Stability against breakup of charges (−1, −1, −1, −1, +3) of masses (5, 1.5, 1.5, 1.5, 1)

Five point charges move in continuous three-dimensional space, with H = Σ pᵢ²/2mᵢ + Σᵢ<ⱼ qᵢqⱼ/rᵢⱼ and ħ = 1. Particles 1 to 5 have charges −1, −1, −1, −1, +3 and masses 5, 1.5, 1.5, 1.5, 1. E is the bottom of the spectrum, at zero total momentum. No exclusion principle is imposed, as if identical particles were bosons or all had different internal states. Labels such as 15 name groups of particles. Is there a bound state, and by how much?

All bounds are rounded outwards (lower ones down, upper ones up). Percentages come from the printed numbers and, except the first trial function's, are rounded down.

By the HVZ theorem the continuum starts at the lowest breakup into two fragments. A trial energy proves binding only against lower bounds on those. A fragment with no attraction counts as 0, and a pair with attraction −g/r and ν = 1/mᵢ + 1/mⱼ has −g²/(2ν). Triples are bounded below by a verified local energy (Barta) or by their pairs, and quadruples by a splitting into triples. Upper bounds come from Gaussians or from their own breakups. Rounded outwards:
15: g = 3, ν = 1.2, energy −3.75
25, 35, 45: g = 3, ν = 5/3, energy −2.7
125, 135, 145: [−5.6679, −5.6568], at least 50% below its pair 15
235, 245, 345: [−4.5740, −4.5674], at least 69% below its pair 25
1235, 1245, 1345: [−6.7639, −6.5512]
2345: [−5.6836, −5.5252]

The breakups, up to symmetry, are:
fragments | their charges | energy
1235 + 4 | 0, −1 | [−6.7639, −6.5512]
125 + 34 | +1, −2 | [−5.6679, −5.6568]
2345 + 1 | 0, −1 | [−5.6836, −5.5252]
235 + 14 | +1, −2 | [−4.5740, −4.5674]
234 + 15 | −3, +2 | −3.75
123 + 45 | −3, +2 | −2.7
1234 + 5 | −4, +3 | 0
The lowest is 1235 + 4.

A first trial function is exp(−Σ aᵢⱼrᵢⱼ²), with a₁₅ = 1.6, a₂₅ = a₃₅ = a₄₅ = 0.22 and the rest zero. Its kinetic energy is (3/2)Σaν ≈ (3/2)(1.6 × 1.2 + 3 × 0.22 × 5/3) ≈ 4.53. Each ⟨1/r⟩ is √(8/(πΩ)), where Ω is the pair's resistance in a network of conductances aᵢⱼ: Ω₁₂ = Ω₁₃ = Ω₁₄ = 5.170, Ω₁₅ = 0.6250, Ω₂₃ = Ω₂₄ = Ω₃₄ = 9.091, Ω₂₅ = Ω₃₅ = Ω₄₅ = 4.545. The potential energy is 3 × 0.7018 − 3 × 2.019 + 3 × 0.5293 − 9 × 0.7485 ≈ −9.10. The total, about −4.57, is 32% short of −6.7639.

Sums of such Gaussians, symmetrized and with every aᵢⱼ locally optimized as a random search adds terms, under a growing cap on their widths, give in ball arithmetic the upper bounds U. Margins are relative, and rounded down.
Gaussians | U | margin below −6.7639 | below −6.5512 (no proof) | seconds
1 | −5.68 | −16.1% | −13.3% | 0.03
4 | −6.52 | −3.61% | −0.477% | 0.1
12 | −6.66 | −1.54% | 1.66% | 0.8
35 | −6.6915 | −1.08% | 2.14% | 2.7
100 | −6.6962 | −1.01% | 2.21% | 9.1
300 | −6.6968 | −0.993% | 2.22% | 47

The best U is 0.15 below the fragments' own upper bound, but two upper bounds prove nothing. Binding stays unproved until 1235 + 4 can be shown to lie above −6.6968. A separate splitting of H into triples gives E ≥ −7.348, so the binding energy is at most 0.797.

In the last trial state (⟨1/r⟩ is rounded so as to raise the energy, and ⟨r⟩ is uncertified):
pairs | qᵢqⱼ | ⟨1/r⟩ | ⟨r⟩ | ⟨r⟩ of the pair alone
12, 13, 14 | +1 | 1.0703 | 1.37 | –
15 | −3 | 2.4738 | 0.607 | 0.600
23, 24, 34 | +1 | 0.71527 | 1.95 | –
25, 35, 45 | −3 | 1.2587 | 1.33 | 0.833